A wire network of nine cells at flux 1/6 per square

· 1 2 ·
3 4 · ·
3 5 6 7
8 9 · ·

Equal digits mark the unit squares of one cell, and thin wires follow the cells' outlines. With f = 1/6 flux quanta per square, bound the lowest eigenvalue λ of (−i d/ds − a)², where a is the vector potential along a wire and junctions are Kirchhoff. In a superconductor, λ sets the Little–Parks shift of Tc.

Bounds are rounded outwards (lower ones down, upper ones up). Percentages come from the printed bounds.

From the picture's lower left corner, the junctions are at A(2, 4), B(1, 3), C(2, 3), D(1, 2), E(2, 2), F(3, 2), G(0, 1), H(1, 1), I(2, 1), J(3, 1), K(1, 0). A ring of length P whose flux is δ from an integer costs at least (2πδ/P)². Share out each wire's kinetic energy among rings:

cells enclosed | wires | P | flux | level | share | share×level ≥
2 | AC AC′ | 4 | 1/6 | π²/144 | 1/2 | 0.0342
7 | FJ FJ′ | 4 | 1/6 | π²/144 | 1/2 | 0.0342
1, 2 | AB AC′ BC | 6 | 1/3 | π²/81 | 1/2 | 0.0609
1, 4 | AB AC BD CE DE | 6 | 1/3 | π²/81 | 1/2 | 0.0609
3, 8 | BD BG DH GK HK | 8 | 1/2 | π²/64 | 1/2 | 0.0771
6, 7 | EF EI FJ′ IJ | 6 | 1/3 | π²/81 | 1/2 | 0.0609
8, 9 | GH GK HI IK | 6 | 1/3 | π²/81 | 1/2 | 0.0609
3, 4, 5 | BC BG CE EI GH HI | 8 | 2/3 | π²/144 | 1/2 | 0.0342
5, 6, 9 | DE DH EF FJ HK IJ IK | 8 | 1/2 | π²/64 | 1/2 | 0.0771

No wire's shares may exceed 1 in all, and each wire collects share×level from every ring through it. The phase θ is for later.

wire | cells beside it | ℓ | θ = 2πf∫x dy | share used | cost per probability
AB | 1 | 2 | −π/3 | 1 | 0.0609 + 0.0609 = 0.1218
AC | 1, 2 | 1 | −2π/3 | 1 | 0.0342 + 0.0609 = 0.0951
AC′ | 2 | 3 | −π | 1 | 0.0342 + 0.0609 = 0.0951
BC | 1, 4 | 1 | 0 | 1 | 0.0609 + 0.0342 = 0.0951
BD | 3, 4 | 1 | −π/3 | 1 | 0.0609 + 0.0771 = 0.1380
BG | 3 | 3 | 0 | 1 | 0.0771 + 0.0342 = 0.1113
CE | 4 | 1 | −2π/3 | 1 | 0.0609 + 0.0342 = 0.0951
DE | 4, 5 | 1 | 0 | 1 | 0.0609 + 0.0771 = 0.1380
DH | 3, 5 | 1 | −π/3 | 1 | 0.0771 + 0.0771 = 0.1542
EF | 6 | 1 | 0 | 1 | 0.0609 + 0.0771 = 0.1380
EI | 5, 6 | 1 | −2π/3 | 1 | 0.0609 + 0.0342 = 0.0951
FJ | 6, 7 | 1 | −π | 1 | 0.0342 + 0.0771 = 0.1113
FJ′ | 7 | 3 | −4π/3 | 1 | 0.0342 + 0.0609 = 0.0951
GH | 3, 8 | 1 | 0 | 1 | 0.0609 + 0.0342 = 0.0951
GK | 8 | 2 | 0 | 1 | 0.0771 + 0.0609 = 0.1380
HI | 5, 9 | 1 | 0 | 1 | 0.0609 + 0.0342 = 0.0951
HK | 8, 9 | 1 | −π/3 | 1 | 0.0771 + 0.0771 = 0.1542
IJ | 6 | 1 | 0 | 1 | 0.0609 + 0.0771 = 0.1380
IK | 9 | 2 | −2π/3 | 1 | 0.0609 + 0.0771 = 0.1380

The cheapest wire bounds the whole, so λ ≥ 0.0951, set by AC, AC′, BC, CE, EI, FJ′, GH and HI. From above, London's trial state has constant modulus. If its phase winds (0, 0, 1, 0, 0, 0, 0, 0, 0) times around the cells, its loop currents 2πj obey Kirchhoff's equations, with lengths as resistances and winding − flux as the source:

4j₁ − j₂ − j₄ = −1/6
−j₁ + 4j₂ = −1/6
6j₃ − j₄ − j₅ − j₈ = 1 − 1/3
−j₁ − j₃ + 4j₄ − j₅ = −1/6
−j₃ − j₄ + 4j₅ − j₆ − j₉ = −1/6
−j₅ + 4j₆ − j₇ = −1/6
−j₆ + 4j₇ = −1/6
−j₃ + 4j₈ − j₉ = −1/6
−j₅ − j₈ + 4j₉ = −1/6

Thus j ≈ (−0.07049, −0.05929, 0.08370, −0.05599, −0.07053, −0.07436, −0.06026, −0.03794, −0.06878), and Σj×(right side) ≈ 0.13874. Times 4π², over the total length 28, this gives λ ≤ 0.1957. The windings (0, 0, 0, 0, 0, 0, 0, 0, 0) give the next-lowest value, 0.2469.

Solving on each wire gives an exact count. The levels below k² number Σ⌊kℓ/π⌋ plus the negative pivots of the Hermitian matrix with diagonal Σ cot kℓ and off-diagonals −Σexp(iθ)/sin kℓ.

Here every kℓ is below π, so only the pivots count.

k | pivots, A to K | count
0.4073 | 3.62, 5.42, 2.80, 5.06, 5.26, 3.79, 2.97, 5.98, 5.22, 0.712, 0.0010 | 0
0.4074 | 3.62, 5.42, 2.80, 5.06, 5.26, 3.79, 2.97, 5.97, 5.22, 0.710, −0.0067 | 1

The count gives 0.165893 ≤ λ ≤ 0.165975. The rings reach 57% of that upper bound, and London's exceeds it by 18%.

The three methods at this and other fields:

flux f | rings' bound, best shares | λ | London's bound | windings
1/16 | 0.0202 | 0.0341 to 0.0342 | 0.0348 | (0, 0, 0, 0, 0, 0, 0, 0, 0)
1/8 | 0.0617 | 0.122 to 0.123 | 0.139 | (0, 0, 0, 0, 0, 0, 0, 0, 0)
1/6 | 0.0977 | 0.165893 to 0.165975 | 0.196 | (0, 0, 1, 0, 0, 0, 0, 0, 0)
3/16 | 0.103 | 0.189 to 0.190 | 0.219 | (0, 0, 1, 0, 0, 0, 0, 0, 0)
1/4 | 0.162 | 0.285 to 0.286 | 0.335 | (0, 0, 1, 0, 0, 0, 0, 0, 0)
3/8 | 0.125 | 0.321 to 0.322 | 0.495 | (1, 0, 1, 0, 1, 0, 0, 0, 0)
1/2 | 0.154 | 0.320 to 0.321 | 0.502 | (0, 1, 1, 1, 0, 1, 0, 0, 1)